Delsarte–Yudin and Cohn–Woo three-point bounds for 93 particles on the sphere S¹² with the logarithmic repulsion −ln r

N = 93 classical particles lie on the unit sphere in ℝ¹³, and r is the chord between two. The energy E sums −ln r over all 4278 pairs, and E₀ is its minimum.

Bounds are rounded outwards (lower ones down, upper ones up). The percentages that pairs and triples leave or close come from the printed bounds.

With t = x·y = 1 − r²/2, a pair has f(t) = −½ ln(2 − 2t). The zonal polynomials of S¹² are P₁ = t, P₂ = (13t² − 1)/12, P₃ = (5t³ − t)/4, P₄ = (85t⁴ − 30t² + 1)/56, … By the addition theorem, each structure factor S_k = 1 + (2/93) Σ_pairs P_k(t) is a sum of squares. For h = Σ c_k P_k,
E = 4324.5 c₀ − 46.5 h(1) + Σ_pairs (f − h) + 46.5 Σ_(k≥1) c_k S_k,
so E₀ ≥ 4324.5 c₀ − 46.5 h(1) if h ≤ f and c₁, c₂, … ≥ 0.

Where should h touch f? The uniform moments are ⟨t^j⟩ = 0, 1/13, 0, 1/65, … If S₁ to S_m vanished, a particle's 92 partners would have Σ t^j = 93⟨t^j⟩ − 1 = −1, 80/13, −1, 28/65, … up to j = m. Rule m, the Gauss or Radau quadrature for these sums, puts w partners at each root t of a polynomial. As f's derivatives are nonnegative, its Hermite interpolant there is an h ≤ f. Each has c_k ≥ 0, and proves E₀ ≥ 46.5 Σ w f. The last column is the rule's own 1 + Σ w P_(m+1)(t), which no real configuration can make negative. All entries are calculated from the unrounded t and w.
m | polynomial | t (w) | f(t) | lower bound | S_(m+1)
1 | 92t + 1 | −0.011 (92) | −0.3520 | −1505.8 | −6.7
2 | (t + 1)(1183t − 67) | −1 (5.88), 0.057 (86.12) | −0.6931, −0.3174 | −1460.7 | −6.1
3 | 1027t² + 156t − 67 | −0.342 (34.77), 0.191 (57.23) | −0.4938, −0.2409 | −1439.401 | 0.19
At m = 4 the rule needs w = −0.21 at t = −1. Rule 3 has S₅ = 1.6, S₆ = 1.4, S₇ = 0.70, S₈ = 0.86, S₉ = 1.1, and nothing negative up to k = 16, so by duality those degrees add nothing.

For an explicit h of degree 3, round the nodes to −0.3, −0.3, 0.2, 0.2 (doubled where h is tangent). Calculated unrounded and shown to 6 decimals, f's divided differences are
order 0: −0.477756, −0.477756, −0.235002, −0.235002
order 1: 0.384615, 0.485508, 0.625
order 2: 0.201785, 0.278984
order 3: 0.154399
h = −0.477756 + 0.384615(t + 0.3) + 0.201785(t + 0.3)² + 0.154399(t + 0.3)²(t − 0.2)
= −0.34699 + 0.501054t + 0.263544t² + 0.154399t³
= −0.326717 + 0.531934 P₁ + 0.243272 P₂ + 0.123519 P₃.
Here f − h = (t + 0.3)²(t − 0.2)² f⁽⁴⁾(ξ)/24 ≥ 0, h(1) = 0.572008 and E₀ ≥ −1439.49.

Could real particles follow rule 3? Call its shells A, B. The polynomials ℓ_a = Σ ℓ_ak P_k that are 1 on shell a and 0 on the others are 0.3575 − 1.8764 P₁, 0.6425 + 1.8764 P₁. Sums of their products would be uniform averages, so a pair in shell c, at t, would carry 93 Σ ℓ_ak ℓ_bk P_k(t)/n_k − ℓ_a(1)δ_bc − ℓ_b(1)δ_ac triangles with the other sides a and b, where n_k = 1, 13 counts harmonics. The table uses the unrounded t and ℓ.
ab on c | Gram determinant | count
AA on A | 0.568 | 6.299
AB on A | 0.774 | 27.467
BB on A | 0.785 | 29.768
AA on B | 0.774 | 16.684
AB on B | 0.785 | 18.081
BB on B | 0.905 | 38.153
The counts aren't all integers. About one particle, each of its B partners would see others at azimuthal cosines −0.393 (×18.081), 0.16 (×38.153), so (from the unrounded values) their structure factors on S¹¹ would start 0, 0, 0.08, 0.68, 1.61, 1.13.

For three distinct particles x, y, z let u = x·y, v = x·z, p = y·z − uv and q = (1 − u²)(1 − v²). The zonal polynomials of the azimuths about x become Q₀ = 1, Q₁ = p, Q₂ = (12p² − q)/11, Q₃ = (14p³ − 3pq)/11, Q₄ = (224p⁴ − 84p²q + 3q²)/143, Q₅ = (288p⁵ − 160p³q + 15pq²)/143, … Averaged over triples, M_k[i, j] = 91⟨u^i v^j Q_k⟩ + ⟨u^(i+j) (1 − u²)^k⟩ is positive semidefinite, by the same addition theorem, and the Gram determinant requires q ≥ p². A semidefinite program adds this up to total degree D, and interval arithmetic verifies its bound.
D | moments | nearest shells t (w) with w > 0.06, uncertified | lower bound | seconds
6 | 22 | −0.34 (34.8), 0.19 (57.2) | no gain | 0.1
8 | 40 | −0.34 (34.8), 0.19 (57.2) | no gain | 0.5
10 | 66 | −0.34 (34.8), 0.19 (57.2) | no gain | 0.8
12 | 101 | −0.34 (34.8), 0.19 (57.2) | no gain | 1.7

The best of 325 numerical descents has, numerically, 93 inequivalent sites, with t from −0.557 to 0.364. Its verified energy gives −1439.401 ≤ E₀ ≤ −1438.495. Random positions average −1389.82, so the correlation energy (the amount that the upper bound saves) is 48.68. Pairs alone leave 1.9% of the correlation energy. Triples close 0% of that at D = 6, 0% at D = 8, 0% at D = 10 and 0% at D = 12, leaving 1.9%.